How few T2′ squares a good lower bound needs

Example 1: bromoethane with its H4–C1–C2–Br dihedral at 180°, in the valence orbitals of 6-31G

Bromoethane (C₂H₅Br, SMILES CCBr, with its heavy atoms numbered from the left), turned about its C1–C2 bond so that the dihedral H4–C1–C2–Br is 180° (from 60°). Its nuclei are fixed at these points, in Å:
C1 −1.214 −1.24 1.189
C2 −1.213 −0.148 0.143
Br 0.616 0.359 −0.345
H4 −2.231 −1.517 1.457
H5 −0.699 −2.126 0.824
H6 −0.703 −0.884 2.083
H7 −1.69 −0.47 −0.782
H8 −1.688 0.763 0.505
We keep 20 electrons in 17 localized RHF/6-31G valence orbitals, freeze 32 core electrons and leave out everything beyond the span of the intrinsic atomic orbitals (built on a minimal ANO-RCC basis). Filled in Hartree–Fock: 1 = σ(C1–C2), 2 = σ(C1–H4), 3 = σ(C1–H5), 4 = σ(C1–H6), 5 = σ(C2–Br), 6 = σ(C2–H7), 7 = σ(C2–H8), 8 = s(Br), 9 = p(Br), 10 = p′(Br). Empty: 11 = σ*(C1–C2), 12 = σ*(C1–H4), 13 = σ*(C1–H5), 14 = σ*(C1–H6), 15 = σ*(C2–Br), 16 = σ*(C2–H7), 17 = σ*(C2–H8).

H is the Hamiltonian in these orbitals, defined by its integrals rounded to doubles, and E₀ is its lowest singlet energy, in this finite basis and not the continuum. Energies are in millihartree, measured from the Hartree–Fock energy, rounded to −2650.66473 hartree. Hartree–Fock means the solution that our iterations reach, which need not be the lowest. Bounds are proved, rounding errors included, and other numbers are only computed. The bounds are rounded outwards, and the windows between them come from the printed numbers, as do percentages. A solve can stop short of its optimum, usually by under 0.1 millihartree, so two solves of the same program can differ slightly.

A lower bound L comes from a semidefinite program that writes H − L as a sum of squares, plus terms that vanish at this electron number and spin. The P, Q and G conditions supply the squares O†O in which O is a sum of terms a_p a_q (P), of terms a†_p a†_q (Q), or of terms a†_p a_q and a constant (G). The T2′ condition supplies (C + u)†(C + u) + (C + v)(C + v)†, whose three-body parts cancel. Here C is a sum of cubic terms a†_p a_q a_r, and u and v are sums of single annihilators. We use the doublet part of T2′, in which C has spin ½ and is a sum of terms E_pq a_r, where E_pq = a†_p↑ a_q↑ + a†_p↓ a_q↓. The dual program minimizes the energy over one- and two-electron density matrices that give the vanishing terms a zero mean and no allowed square a negative one. No real state need have these relaxed density matrices. A square's mean is a quadratic form in its coefficients, so each condition says that this form's matrix has no negative eigenvalue. To write it, we normal-order the terms with respect to Hartree–Fock, and count distinct products of spin-orbital operators as orthonormal.

An upper bound comes from a trial state, for which we try two or more choices of orbitals and starting point, suggested by a rough solve with T2′, and keep the most promising. Apart from the bound, we compute the state's second-order perturbation correction, from a random sample of its terms if there are too many to sum.

A selected-CI trial state of about 1 million determinants in localized orbitals gives E₀ ≤ −150.4, and second-order perturbation theory would lower its energy by 0.02. P, Q and G give E₀ ≥ −198.6, so the window between the bounds is 48.2 wide.

With T2′ in full, E₀ ≥ −151.3, a window of 0.9. The certificate isn't unique, since a conserved quantity such as N̂ times an annihilator can be moved between C and u and v. We move all of those out of C, which makes its coefficients traceless. We count a doublet of squares as one, and call the sum of its squared coefficients its weight. The certificate then has 18 orthogonal T2′ squares that weigh over 1 millihartree, and their weights are 1700, 1500, 1300, 1200, 1200, 1100, 1000, 1000, 970, 860, 790, 770, 680, 600, 460, 370, 360 and 3.6. That count can be set by how many squares our solver starts with (one for each orbital and four more), and need not be what the optimum requires.

A solver that stores the squares themselves pays for each one, so we now limit their number, and leave P, Q and G unlimited. The problem is no longer convex, so these bounds are proved but may not be the best at each rank. Each new square starts from a lowest eigenvector of the whole T2′ matrix at the present relaxed density matrices, and then all the squares are optimized again. We try the ranks 1 to 6, 8, 10 and 13, and stop early if we have 98.5% of the gain of T2′ in full. Eigenvalues are in thousandths. We rotate the squares among themselves so that their u and v are concentrated on few orbitals, and show their largest coefficients, in √hartree, for annihilators of spin up and with the doublet's whole weight. We show them up to rank 6, and at the last rank. E(p,q) is E_pq.

Rank 1. The lowest eigenvalues beforehand are −32.8, −32.5, −29.5, −27.2 and −26.4.
Square 1 weighs 2400 and is led by σ*(C1–C2): v = −0.83 a1 + …, u = 0.84 a11 + …, C = 0.13 E(1,14) a4 + 0.13 E(1,13) a3 + 0.11 E(1,12) a2 + …
This gives E₀ ≥ −178.4, a window of 28.0, and gains 20.2.

Rank 2. The lowest eigenvalues beforehand are −21.2, −19.6, −18.5, −18.3 and −17.8.
Square 1 weighs 6000: v = −0.05 a5 + 0.04 a6 − 0.02 a4 + …, u = 0.10 a15 − 0.03 a17 + …, C = 0.39 E(7,7) a7 + 0.36 E(17,17) a7 + 0.36 E(16,16) a16 + …
Square 2 weighs 2600 and is led by σ*(C1–C2): v = −0.81 a1 + …, u = 0.84 a11 + …, C = −0.15 E(13,3) a13 + 0.14 E(17,17) a17 − 0.14 E(14,4) a14 + …
This gives E₀ ≥ −167.2, a window of 16.8, and gains 11.2.

Rank 3. The lowest eigenvalues beforehand are −9.8, −9.7, −8.3, −8.0 and −7.9.
Square 1 weighs 5700: v = 0.07 a6 + 0.05 a7 + 0.05 a3 + 0.04 a2 + …, u = 0.05 a15 + …, C = 0.40 E(16,16) a16 + 0.40 E(17,17) a17 + 0.34 E(12,2) a12 + …
Square 2 weighs 2400 and is led by σ*(C1–C2): v = 0.60 a1 − 0.22 a3 − 0.22 a2 + 0.21 a6 + …, u = 0.89 a11 + …, C = −0.16 E(14,4) a14 − 0.13 E(12,2) a12 + 0.12 E(17,17) a17 + …
Square 3 weighs 2400 and is led by σ*(C1–H5): v = −0.60 a1 − 0.49 a3 − 0.46 a2 − 0.44 a4 + …, u = 0.92 a13 + …, C = 0.12 E(3,3) a13 − 0.10 E(13,14) a4 + 0.10 E(13,2) a12 + …
This gives E₀ ≥ −161.8, a window of 11.4, and gains 5.4.

Rank 4. The lowest eigenvalues beforehand are −7.2, −6.4, −6.2, −6.1 and −5.7.
Square 1 weighs 5300: v = 0.07 a6 + 0.06 a3 + 0.04 a1 − 0.04 a5 + 0.03 a2 + …, C = 0.37 E(17,17) a17 + 0.37 E(12,2) a12 + 0.36 E(16,16) a16 + …
Square 2 weighs 2300 and is led by σ*(C1–H5): v = −0.61 a1 − 0.46 a3 − 0.42 a2 − 0.42 a4 + …, u = 0.97 a13 + …, C = 0.13 E(3,3) a13 − 0.09 E(13,14) a4 + 0.08 E(13,2) a12 + …
Square 3 weighs 2300 and is led by σ*(C1–C2): v = 0.47 a1 − 0.26 a2 − 0.24 a3 + …, u = 0.94 a11 + …, C = −0.16 E(14,4) a14 + 0.13 E(17,17) a17 + 0.13 E(16,16) a16 + …
Square 4 weighs 1600 and is led by σ*(C2–Br): v = −0.45 a6 − 0.37 a7 − 0.34 a5 + …, u = 0.60 a15 + …, C = 0.22 E(17,17) a17 + 0.17 E(16,16) a16 + 0.12 E(16,15) a16 + …
This gives E₀ ≥ −158.9, a window of 8.5, and gains 2.9.

Rank 5. The lowest eigenvalues beforehand are −4.7, −4.3, −4.0, −3.9 and −3.7.
Square 1 weighs 4700: v = 0.08 a2 + 0.06 a3 + 0.03 a6 + …, u = −0.04 a14 + 0.03 a16 + …, C = 0.42 E(17,17) a17 + 0.40 E(14,4) a14 + 0.39 E(16,16) a16 + …
Square 2 weighs 2100 and is led by σ*(C1–C2): v = 0.34 a1 − 0.31 a2 − 0.24 a3 − 0.20 a4 + …, u = 0.97 a11 + …, C = −0.19 E(14,4) a14 + 0.15 E(17,17) a17 + 0.14 E(16,16) a16 + …
Square 3 weighs 2100 and is led by σ*(C1–H4): v = −0.64 a1 − 0.35 a2 − 0.32 a6 − 0.27 a4 + …, u = 0.99 a12 + …, C = 0.09 E(2,2) a12 + 0.08 E(12,2) a2 − 0.08 E(12,2) a12 + …
Square 4 weighs 1800 and is led by σ*(C1–H5): v = −0.36 a4 − 0.32 a3 + 0.31 a6 + 0.26 a7 + …, u = 1.02 a13 + …, C = 0.12 E(3,3) a13 − 0.10 E(3,3) a3 − 0.08 E(13,3) a13 + …
Square 5 weighs 1600 and is led by σ*(C2–Br): v = −0.52 a5 − 0.33 a6 − 0.32 a7 − 0.17 a1 + …, u = 0.63 a15 + …, C = 0.19 E(17,17) a17 + 0.14 E(16,16) a16 + 0.13 E(8,8) a8 + …
This gives E₀ ≥ −156.8, a window of 6.4, and gains 2.1.

Rank 6. The lowest eigenvalues beforehand are −3.4, −3.2, −3.1, −3.0 and −2.6.
Square 1 weighs 3600: v = −0.07 a7 − 0.06 a2 + 0.04 a4 − 0.04 a3 + …, u = 0.07 a14 + …, C = −0.43 E(14,4) a14 + 0.34 E(17,7) a17 − 0.29 E(17,17) a17 + …
Square 2 weighs 2100 and is led by σ*(C1–H4): v = −0.55 a1 − 0.44 a2 − 0.39 a4 − 0.25 a3 + …, u = 1.08 a12 + …, C = 0.14 E(2,2) a12 − 0.09 E(2,2) a2 − 0.08 E(12,2) a12 + …
Square 3 weighs 1900 and is led by σ*(C1–C2): v = 0.33 a1 − 0.22 a2 + …, u = 1.04 a11 + …, C = −0.15 E(14,4) a14 + 0.13 E(14,14) a14 − 0.12 E(17,7) a17 + …
Square 4 weighs 1800 and is led by σ*(C2–H7): v = −0.59 a6 − 0.22 a7 + …, u = 1.05 a16 + …, C = 0.14 E(6,6) a16 − 0.12 E(16,6) a16 + 0.09 E(17,16) a17 + …
Square 5 weighs 1700 and is led by σ*(C1–H5): v = −0.48 a3 + …, u = 1.09 a13 + …, C = 0.14 E(3,3) a13 − 0.11 E(3,3) a3 − 0.09 E(13,3) a13 + …
Square 6 weighs 1500 and is led by σ*(C2–Br): v = −0.45 a5 − 0.36 a7 − 0.24 a1 − 0.21 a6 + …, u = 0.73 a15 + …, C = 0.20 E(8,8) a8 − 0.19 E(8,5) a8 − 0.15 E(8,8) a5 + …
This gives E₀ ≥ −154.8, a window of 4.4, and gains 2.0.

Rank 8. The lowest eigenvalues beforehand are −2.4, −2.1, −2.0, −1.9 and −1.5.
Square 1 weighs 1800 and is led by σ*(C1–H5): v = −0.35 a3 − 0.29 a4 + …, u = 1.17 a13 + …, C = 0.15 E(3,3) a13 − 0.14 E(3,3) a3 + 0.09 E(13,3) a3 + …
Square 2 weighs 1800 and is led by σ*(C1–H4): v = −0.31 a4 − 0.24 a2 + …, u = 1.17 a12 + …, C = 0.15 E(2,2) a12 − 0.13 E(2,2) a2 + 0.09 E(12,2) a2 + …
Square 3 weighs 1800 and is led by σ*(C2–H7): v = −0.35 a6 − 0.33 a7 + …, u = 1.15 a16 + …, C = 0.15 E(6,6) a16 − 0.12 E(6,6) a6 − 0.09 E(16,6) a16 + …
Square 4 weighs 1700 and is led by σ*(C1–C2): v = −0.28 a2 − 0.24 a4 + …, u = 1.12 a11 + …, C = 0.08 E(1,1) a11 + 0.08 E(11,1) a1 + 0.06 E(8,5) a8 + …
Square 5 weighs 1700 and is led by σ(C1–C2): v = 0.49 a1 + 0.17 a2 + 0.15 a4 + 0.12 a3 + 0.12 a7 + …, C = 0.27 E(8,5) a8 − 0.23 E(8,8) a8 − 0.17 E(4,4) a11 + …
Square 6 weighs 1700 and is led by σ*(C2–H8): v = 0.31 a7 + …, u = 1.16 a17 + …, C = 0.13 E(7,7) a17 + 0.09 E(17,7) a7 + 0.06 E(7,17) a7 + …
Square 7 weighs 1700 and is led by σ*(C1–H6): v = −0.24 a2 + …, u = 1.18 a14 + …, C = 0.13 E(4,4) a14 + 0.09 E(14,4) a4 − 0.08 E(4,4) a4 + …
Square 8 weighs 1600 and is led by σ*(C2–Br): v = −0.39 a5 − 0.31 a7 − 0.31 a6 − 0.23 a1 + …, u = 0.82 a15 + …, C = 0.18 E(8,8) a8 − 0.17 E(8,8) a5 − 0.13 E(8,5) a8 + …
This gives E₀ ≥ −152.0, a window of 1.6, and gains 2.8.

Of the 47.3 that T2′ can gain, rank 1 gets 43%, rank 3 gets 78% and rank 6 gets 93%.

Example 2: dimethyl peroxide, in the valence orbitals of 6-31G

The definitions and methods carry over from above, with every symbol now referring to this example.

Dimethyl peroxide (C₂H₆O₂, SMILES COOC, with its heavy atoms numbered from the left). Its nuclei are fixed at these points, in Å:
C1 −1.624 −0.111 −0.31
O2 −0.557 0.444 0.415
O3 0.557 −0.444 0.415
C4 1.624 0.111 −0.31
H5 −1.367 −0.26 −1.364
H6 −1.95 −1.059 0.126
H7 −2.419 0.629 −0.225
H8 2.419 −0.629 −0.225
H9 1.95 1.059 0.126
H10 1.367 0.26 −1.364
We keep 26 electrons in 22 localized RHF/6-31G valence orbitals, freeze 8 core electrons and leave out everything beyond the span of the intrinsic atomic orbitals (built on a minimal ANO-RCC basis). Filled in Hartree–Fock: 1 = σ(C1–O2), 2 = σ(C1–H5), 3 = σ(C1–H6), 4 = σ(C1–H7), 5 = sp(O2), 6 = p(O2), 7 = σ(O2–O3), 8 = sp(O3), 9 = p(O3), 10 = σ(O3–C4), 11 = σ(C4–H8), 12 = σ(C4–H9), 13 = σ(C4–H10). Empty: 14 = σ*(C1–O2), 15 = σ*(C1–H5), 16 = σ*(C1–H6), 17 = σ*(C1–H7), 18 = σ*(O2–O3), 19 = σ*(O3–C4), 20 = σ*(C4–H8), 21 = σ*(C4–H9), 22 = σ*(C4–H10).

Energies are in millihartree, measured from the Hartree–Fock energy, rounded to −228.72782 hartree.

A selected-CI trial state of about 500,000 determinants in localized orbitals gives E₀ ≤ −236.0, and second-order perturbation theory would lower its energy by 0.61. P, Q and G give E₀ ≥ −306.3, so the window between the bounds is 70.3 wide.

With T2′ in full, E₀ ≥ −238.6, a window of 2.6. The certificate then has 24 orthogonal T2′ squares that weigh over 1 millihartree, and their weights are 2300, 1900, 1500, 1400, 1300, 1200, 1200, 1200, 1200, 1100, 1000, 960, 950, 920, 850, 710, 690, 670, 660, 640, 360, 260, 130 and 45.

Rank 1. The lowest eigenvalues beforehand are −33.5, −32.4, −32.3, −30.9 and −30.2.
Square 1 weighs 7800: v = 0.04 a11 − 0.04 a4 + …, u = 0.04 a19 + 0.04 a14 − 0.04 a18 + …, C = −0.40 E(16,16) a16 + 0.40 E(21,21) a21 − 0.39 E(17,17) a17 + …
This gives E₀ ≥ −277.9, a window of 41.9, and gains 28.4.

Rank 2. The lowest eigenvalues beforehand are −21.1, −18.9, −16.4, −16.1 and −14.1.
Square 1 weighs 7500: v = 0.06 a11 − 0.06 a4 − 0.03 a1 + …, u = 0.03 a14 + 0.03 a19 + …, C = 0.35 E(11,11) a19 + 0.35 E(4,4) a14 + 0.34 E(20,20) a19 + …
Square 2 weighs 6700: v = −0.03 a11 + 0.03 a4 + …, u = 0.13 a18 − 0.04 a17 + 0.04 a20 + …, C = −0.38 E(2,2) a2 + 0.38 E(13,13) a13 + 0.38 E(4,4) a4 + …
This gives E₀ ≥ −266.9, a window of 30.9, and gains 11.0.

Rank 3. The lowest eigenvalues beforehand are −16.3, −12.5, −12.2, −11.9 and −11.0.
Square 1 weighs 7800: v = 0.05 a11 − 0.05 a4 − 0.02 a2 + 0.02 a13 + …, C = −0.36 E(3,3) a3 + 0.36 E(12,12) a12 + 0.35 E(21,21) a12 + …
Square 2 weighs 5900: v = 0.07 a1 − 0.07 a10 + …, u = −0.04 a17 + 0.04 a20 − 0.04 a19 + …, C = −0.37 E(2,2) a2 + 0.37 E(13,13) a13 + 0.33 E(4,4) a4 + …
Square 3 weighs 1900 and is led by σ*(O2–O3): v = −0.39 a1 + 0.34 a10 − 0.32 a5 + 0.31 a8 + …, u = 0.61 a18 + …, C = 0.13 E(7,18) a7 − 0.13 E(7,19) a10 − 0.12 E(7,14) a1 + …
This gives E₀ ≥ −262.0, a window of 26.0, and gains 4.9.

Rank 4. The lowest eigenvalues beforehand are −10.6, −10.3, −10.0, −8.6 and −8.0.
Square 1 weighs 6600: v = 0.05 a11 − 0.04 a4 − 0.03 a2 + 0.02 a13 + …, u = 0.03 a19 + …, C = 0.32 E(4,4) a14 + 0.32 E(11,11) a19 + 0.30 E(17,17) a14 + …
Square 2 weighs 6500: u = 0.10 a18 − 0.04 a14 − 0.04 a17 + 0.03 a20 − 0.02 a19 + …, C = 0.49 E(13,13) a13 − 0.48 E(2,2) a2 + 0.47 E(4,4) a4 + …
Square 3 weighs 2300 and is led by σ(O3–C4): v = 0.92 a10 + 0.22 a8 + …, u = −0.69 a19 + …, C = −0.16 E(21,21) a21 − 0.13 E(8,18) a8 − 0.13 E(9,9) a19 + …
Square 4 weighs 2100 and is led by σ(C1–O2): v = 0.89 a1 + …, u = −0.62 a14 − 0.26 a18 + …, C = −0.13 E(1,14) a5 − 0.12 E(5,7) a5 + 0.12 E(7,18) a5 + …
This gives E₀ ≥ −255.5, a window of 19.5, and gains 6.5.

Rank 5. The lowest eigenvalues beforehand are −10.2, −6.9, −6.7, −6.5 and −6.2.
Square 1 weighs 6600: v = 0.05 a11 − 0.05 a4 − 0.03 a2 + 0.03 a13 + …, u = −0.03 a22 + …, C = 0.29 E(21,21) a21 + 0.28 E(4,4) a14 + 0.28 E(11,11) a19 + …
Square 2 weighs 5600: v = −0.04 a7 − 0.03 a5 − 0.03 a12 + …, u = 0.06 a17 − 0.04 a20 + …, C = −0.46 E(13,13) a13 + 0.42 E(11,11) a11 − 0.40 E(4,4) a4 + …
Square 3 weighs 2200 and is led by σ(O3–C4): v = 0.89 a10 + 0.25 a8 + …, u = −0.76 a19 + …, C = −0.15 E(21,21) a21 + 0.14 E(8,8) a8 − 0.12 E(9,9) a19 + …
Square 4 weighs 2200 and is led by σ(C1–O2): v = 0.85 a1 + 0.21 a5 + …, u = −0.72 a14 − 0.27 a18 + …, C = 0.10 E(6,6) a1 − 0.10 E(17,4) a17 − 0.09 E(15,2) a15 + …
Square 5 weighs 1700 and is led by σ*(O2–O3): v = −0.44 a5 − 0.30 a7 − 0.22 a1 + …, u = 0.56 a18 − 0.22 a14 + …, C = 0.14 E(8,8) a8 − 0.13 E(5,5) a5 − 0.13 E(8,8) a7 + …
This gives E₀ ≥ −252.6, a window of 16.6, and gains 2.9.

Rank 6. The lowest eigenvalues beforehand are −5.3, −5.1, −4.9, −4.7 and −4.6.
Square 1 weighs 6000: v = 0.05 a13 − 0.04 a4 − 0.02 a2 + …, u = −0.02 a14 + 0.02 a19 + …, C = 0.29 E(21,21) a21 + 0.27 E(4,4) a14 + 0.27 E(22,22) a19 + …
Square 2 weighs 5100: v = 0.03 a4 − 0.03 a5 + …, u = 0.06 a17 + 0.04 a19 − 0.04 a18 + …, C = −0.42 E(13,13) a13 − 0.40 E(4,4) a4 + 0.36 E(2,2) a2 + …
Square 3 weighs 2300 and is led by σ(C1–O2): v = 0.89 a1 + 0.28 a5 + …, u = −0.68 a14 − 0.35 a18 + …, C = −0.10 E(17,4) a17 − 0.10 E(4,4) a14 + 0.09 E(16,16) a16 + …
Square 4 weighs 2300 and is led by σ(O3–C4): v = 0.94 a10 + 0.34 a8 + …, u = −0.77 a19 + …, C = 0.16 E(8,8) a8 − 0.15 E(21,21) a21 − 0.12 E(10,10) a19 + …
Square 5 weighs 1800 and is led by σ*(C4–H8): v = −0.73 a11 − 0.26 a12 − 0.25 a13 + …, u = 0.90 a20 + …, C = 0.10 E(11,11) a20 − 0.09 E(20,11) a20 + 0.07 E(21,20) a21 + …
Square 6 weighs 1700 and is led by sp(O2): v = 0.53 a5 + 0.37 a7 − 0.21 a4 + …, u = −0.50 a18 + 0.35 a14 + …, C = −0.11 E(8,8) a8 + 0.11 E(8,8) a7 + 0.11 E(5,5) a5 + …
This gives E₀ ≥ −249.7, a window of 13.7, and gains 2.9.

Rank 8. The lowest eigenvalues beforehand are −4.5, −4.4, −4.2, −3.9 and −3.7.
This gives E₀ ≥ −245.3, a window of 9.3, and gains 4.4.

Rank 10. The lowest eigenvalues beforehand are −3.2, −2.9, −2.6, −2.3 and −2.2.
This gives E₀ ≥ −241.9, a window of 5.9, and gains 3.4.

Rank 13. The lowest eigenvalues beforehand are −1.9, −1.8, −1.5, −1.3 and −1.1.
Square 1 weighs 2500: v = 0.06 a5 − 0.05 a11 − 0.05 a4 + 0.05 a3 + …, u = −0.04 a14 + …, C = 0.20 E(3,3) a14 + 0.19 E(16,16) a14 + 0.18 E(2,2) a14 + …
Square 2 weighs 2200 and is led by σ(O3–C4): v = 0.95 a10 + 0.52 a8 + …, u = −0.82 a19 + …, C = 0.12 E(8,8) a8 − 0.11 E(9,9) a10 − 0.10 E(10,10) a19 + …
Square 3 weighs 1800 and is led by σ*(C4–H8): v = −0.64 a11 − 0.32 a13 − 0.26 a12 + …, u = 1.02 a20 + …, C = 0.12 E(11,11) a20 − 0.11 E(20,11) a20 + 0.07 E(20,11) a11 + …
Square 4 weighs 1800 and is led by σ(C1–O2): v = 0.96 a1 + 0.53 a5 + …, u = −0.49 a14 + …, C = −0.10 E(2,2) a14 − 0.09 E(15,15) a14 − 0.09 E(4,4) a14 + …
Square 5 weighs 1800 and is led by σ*(C1–H6): v = −0.46 a2 − 0.39 a3 + 0.32 a5 − 0.25 a8 + …, u = 1.05 a16 + …, C = 0.14 E(3,3) a16 − 0.11 E(3,3) a3 − 0.08 E(16,3) a16 + …
Square 6 weighs 1700 and is led by σ*(C4–H9): v = −0.56 a12 − 0.22 a9 + …, u = 1.06 a21 + …, C = 0.18 E(12,12) a21 − 0.15 E(12,12) a12 − 0.10 E(21,12) a21 + …
Square 7 weighs 1700 and is led by σ*(C1–H7): v = −0.40 a3 + 0.38 a8 − 0.31 a2 + …, u = 1.05 a17 + …, C = 0.12 E(4,4) a17 − 0.08 E(17,4) a17 + 0.08 E(17,4) a4 + …
Square 8 weighs 1600 and is led by σ*(C4–H10): v = −0.54 a13 + …, u = 1.05 a22 + …, C = 0.18 E(13,13) a22 − 0.14 E(13,13) a13 − 0.10 E(22,13) a22 + …
Square 9 weighs 1600 and is led by σ*(C1–H5): v = 0.37 a2 − 0.35 a3 + 0.22 a6 + …, u = 1.05 a15 + …, C = 0.13 E(2,2) a15 + 0.08 E(15,2) a2 + 0.06 E(2,2) a6 + …
Square 10 weighs 1400 and is led by σ*(O2–O3): v = −0.24 a5 − 0.16 a9 + …, u = 0.72 a18 + …, C = −0.16 E(9,9) a7 + 0.16 E(6,6) a7 + 0.15 E(5,5) a7 + …
Square 11 weighs 1300 and is led by σ*(C1–O2): v = −0.68 a4 − 0.24 a2 + …, u = 0.72 a14 + …, C = 0.08 E(17,17) a4 + 0.08 E(1,1) a14 − 0.08 E(6,6) a1 + …
Square 12 weighs 1200 and is led by σ(O2–O3): v = 0.83 a7 + 0.26 a8 + 0.23 a5 + …, C = 0.14 E(8,8) a18 − 0.13 E(5,5) a18 + 0.11 E(9,9) a18 + …
Square 13 weighs 860 and is led by σ*(O3–C4): v = 0.24 a13 + 0.22 a10 + 0.21 a12 − 0.18 a4 + …, u = 0.37 a19 + …, C = 0.07 E(10,10) a19 − 0.07 E(12,12) a12 − 0.06 E(7,18) a8 + …
This gives E₀ ≥ −239.8, a window of 3.8, and gains 2.1.

Of the 67.7 that T2′ can gain, rank 1 gets 42%, rank 4 gets 75% and rank 8 gets 90%.